Weighted clusters for the spin-1/2 XXZ model on a six-coordinated tetragonal net, J = (−1, −1, −1), Δ = −2

Spins 1/2 sit on an infinite six-coordinated tetragonal net. Its 3D cell has four sites (A1 to A4), and A4(0,0,−1) is A4 shifted by (0,0,−1) cells. Each cell's twelve bonds form three symmetry classes:
class 1, J₁ = −1: A1–A2, A1–A4(0,0,−1), A2–A3, A3–A4 (making chains)
class 2, J₂ = −1: A1–A1(0,0,1), A2–A2(0,0,1), A3–A3(0,0,1), A4–A4(0,0,1) (making chains)
class 3, J₃ = −1: A1–A2(0,1,1), A1–A4(−1,0,−1), A2–A3(−1,0,1), A3–A4(0,−1,0) (making chains)
H = Σ J (SˣᵢSˣⱼ + SʸᵢSʸⱼ + Δ SᶻᵢSᶻⱼ) counts each bond once, with Δ = −2 and ħ = 1. Bound the ground-state energy per site, e.

Bounds are rounded outwards (lower ones down, upper ones up). Unless stated otherwise, gaps and percentages come from the printed numbers.

Let t₁, t₂, t₃ be the means of ⟨SˣSˣ + SʸSʸ⟩ over each class and z₁, z₂, z₃ those of ⟨SᶻSᶻ⟩ over each class. Then e = −t₁ − t₂ − t₃ + 2z₁ + 2z₂ + 2z₃. One bond splits by its total Sᶻ, with levels −1, 0, 0.5. Term by term, e ≥ −3 × 1 = −3.0000.

Any state bounds e from above. These repeat a unit along the given cell vectors, perhaps with commuting or disjoint gates on top, so that interval arithmetic can evaluate them on the infinite lattice.
optimized unit | repeated by | e ≤
16 unentangled spins | (1,1,0) (1,−1,0) (0,0,2) | −1.0038
eight spins with 24 commuting gates exp(−iθSᶻSᶻ), one a bond, in local axes | (1,0,0) (0,1,0) (0,0,2) | −1.1162
one 16-site cluster | (1,0,1) (1,0,−3) (0,1,2) | −1.0803
one 16-site cluster joined by four 4-site gates | (1,1,0) (1,−1,−1) (0,0,2) | −1.1141

For Anderson's cluster bound, spread one cell's total couplings, −4 for t₁, −4 for t₂, −4 for t₃, 8 for z₁, 8 for z₂ and 8 for z₃, over the matching terms in a cluster, to make an operator W. Averaged over its symmetry copies, ⟨W⟩ = 4e in the ground state, so e ≥ λ/4 for its lowest eigenvalue λ. The weights can be tuned, and other terms added with weights that cancel over equivalent places, since neither changes that average. These are five of 38 clusters tried with tuned weights, each the best trade-off of bound and simplicity in its size range, except IV, picked as a weaker contrast:
I, a square with four of its 16 neighbours: A1, A2, A2(0,0,1), A1(0,0,1), A3, A4, A4(−1,0,0), A3(−1,0,1)
II, a square with six of its 16 neighbours: A1, A2, A2(0,0,1), A1(0,0,1), A4(−1,0,0), A3(−1,0,1), A4(−1,0,−1), A3(−1,0,2), A3, A4
III, a square with eight of its 16 neighbours: A1, A2, A2(0,0,1), A1(0,0,1), A4(−1,0,0), A3(−1,0,1), A4(−1,0,−1), A3(−1,0,2), A3, A4, A2(0,0,−1), A1(0,0,2)
IV, a hexagon with six of its 20 neighbours: A1, A2, A2(0,0,−1), A3(−1,0,0), A4(−1,0,0), A4(−1,0,−1), A1(0,0,−1), A3(−1,0,−1), A1(0,0,1), A3(−1,0,1), A2(0,0,−2), A4(−1,0,−2)
V, a square with ten of its 16 neighbours: A1, A2, A2(0,0,1), A1(0,0,1), A2(0,0,−1), A1(0,0,2), A1(0,0,−1), A2(0,0,2), A4(−1,0,0), A3(−1,0,1), A4(−1,0,−1), A3(−1,0,2), A3, A4

The table has certified lower bounds on e, with the number of free weights in brackets. The gap is from a row's best bound to the best trial state's energy, relative to that energy's magnitude, 1.1162.
cluster | sites | bonds by class | equal weights | tuned weights | added pair terms | added four-site terms | gap | seconds
I | 8 | 5+2+2 | −1.7078 | −1.5910 (4) | −1.5692 (10) | −1.5657 (33) | 40% | 1
II | 10 | 5+4+4 | −1.6837 | −1.5644 (8) | −1.5568 (16) | not run | 39% | 0.9
III | 12 | 5+6+4 | −1.6096 | −1.4819 (10) | −1.4572 (32) | not run | 31% | 4
IV | 12 | 4+8+6 | −1.6973 | −1.6623 (4) | −1.6571 (12) | not run | 48% | 2
V | 14 | 7+8+4 | −1.6815 | −1.4775 (14) | −1.4528 (48) | not run | 30% | 34
On V, tuned weights close 36% of the gap from −1.6815 and added pair terms 4.4%. The 10 sites of II beat the 12 of IV by 0.1003.

Number the sites of III from 1 to 12. Each row's terms share its weight evenly.
for | terms | equal weight | mean in a ground state of that W | tuned weight
t₁ | 1–2, 3–4 | −1.6 | 0.096 | −2.35
t₁ | 2–9, 4–10 | −1.6 | 0.070 | −1.67
t₁ | 9–10 | −0.8 | 0.478 | 0.02
t₂ | 1–4, 2–3 | −4/3 | 0.103 | −1.52
t₂ | 2–11, 4–12 | −4/3 | 0.145 | −1.95
t₂ | 5–7, 6–8 | −4/3 | 0.170 | −0.53
t₃ | 1–7, 3–8 | −2 | 0.250 | −1.18
t₃ | 2–6, 4–5 | −2 | 0.202 | −2.82
z₁ | 1–2, 3–4 | 3.2 | −0.172 | 2.41
z₁ | 2–9, 4–10 | 3.2 | −0.025 | 3.99
z₁ | 9–10 | 1.6 | −0.239 | 1.6
z₂ | 1–4, 2–3 | 8/3 | −0.180 | 6.53
z₂ | 2–11, 4–12 | 8/3 | −0.205 | 2.07
z₂ | 5–7, 6–8 | 8/3 | −0.201 | −0.6
z₃ | 1–7, 3–8 | 4 | −0.226 | 0.79
z₃ | 2–6, 4–5 | 4 | −0.212 | 7.21
Equal weights let z₁ be −0.239 on 9–10 but −0.025 on the equivalent 2–9. Tuning gives these two terms the weights 1.6 and 2.0, and both means become −0.117 in a mixture of the tuned W's lowest states. For total Sᶻ = 0, 1, 2, 3, 4, W's lowest levels are −5.9273, −5.9282, −5.9263, −5.8183, −5.6901, and no other sector goes below the least of them. With these rounded weights, interval Cholesky factorization proves W ≥ −5.9283, so e ≥ −1.4821. The table's −1.4819 comes from a separate certificate, with the weights tuned to seven decimals.

That optimum still tells apart operators that the lattice makes equivalent. Added terms equalize the sets (a), (b) and (c) in turn, each the best of up to four tried, using six of the 22 further free weights.
set | added terms | mean just before its turn | weight
(a) | Sᶻ₁Sᶻ₁₀, Sᶻ₃Sᶻ₉ | 0.090 | 0.44
(a) | Sᶻ₁Sᶻ₁₁, Sᶻ₃Sᶻ₁₂ | 0.116 | 1.09
(a) | Sᶻ₂Sᶻ₄ | 0.085 | −1.33
(a) | Sᶻ₅Sᶻ₆ | 0.092 | −0.2
(b) | Sᶻ₄Sᶻ₁₁, Sᶻ₂Sᶻ₁₂ | −0.073 | 0.82
(b) | Sᶻ₆Sᶻ₇, Sᶻ₅Sᶻ₈ | −0.110 | −0.82
(c) | SˣSˣ + SʸSʸ on 1–6, 3–5 | 0.048 | 0.31
(c) | SˣSˣ + SʸSʸ on 2–7, 4–8 | 0.047 | 0.17
(c) | SˣSˣ + SʸSʸ on 5–11, 6–12 | 0.023 | −0.48
The 16 earlier weights are now −2.46, −1.57, 0.03, −1.63, −1.91, −0.46, −0.81, −3.19, 2.11, 4.29, 1.6, 5.92, 2.7, −0.62, 1.5, 6.5. With this rounding, W ≥ −5.8961, so e ≥ −1.4741, a gain of 0.008. With unrounded weights, the three steps bring 42%, 41% and 17% of the gain. The table's −1.4572 comes from a separate certificate, with all 32 free weights tuned to seven decimals.

The best lower bound is the table's entry for V with added pair terms, whose certificate isn't printed. So −1.4528 ≤ e ≤ −1.1162, which is 0.1124 to 0.4490 below the unentangled state's −1.0038. Diagonalizing 16 sites with periods (1,0,1) (1,0,−3) (0,1,2) gives an uncertified −1.1902.
uncertified mean | optimum of cluster V | best trial state | difference × coefficient in e
t₁ | 0.0789 | 0.1038 | −0.0249
t₂ | 0.1042 | 0.1448 | −0.0406
t₃ | 0.2380 | 0.1038 | 0.1342
z₁ | −0.1118 | −0.1072 | 0.0092
z₂ | −0.1812 | −0.1676 | 0.0272
z₃ | −0.2229 | −0.1072 | 0.2314
The last column adds up to 0.3365, which differs from cluster V's gap of 0.3366 owing to rounding.

Retuning cluster III, without added terms, at other values of Δ gives these bounds, beside some of its uncertified means:
Δ | e ≥ | z₁ | z₂ | z₃
−3.5 | −2.3166 | −0.12 | −0.22 | −0.24
−3 | −2.0275 | −0.12 | −0.21 | −0.24
−2.5 | −1.7474 | −0.12 | −0.20 | −0.23
−1.5 | −1.2425 | −0.10 | −0.14 | −0.20
−1 | −1.0602 | −0.07 | −0.07 | −0.14
0 | −0.8597 | −0.04 | −0.04 | −0.07
Used as a trial state at another Δ, the original ground state has energy e + (−z₁ − z₂ − z₃)(Δ + 2), which can't be below that row's bound. Since e ≤ −1.1162, Δ = 0 gives z₁ + z₂ + z₃ ≤ (−0.8597 + 1.1162)/(−2) ≤ −0.128.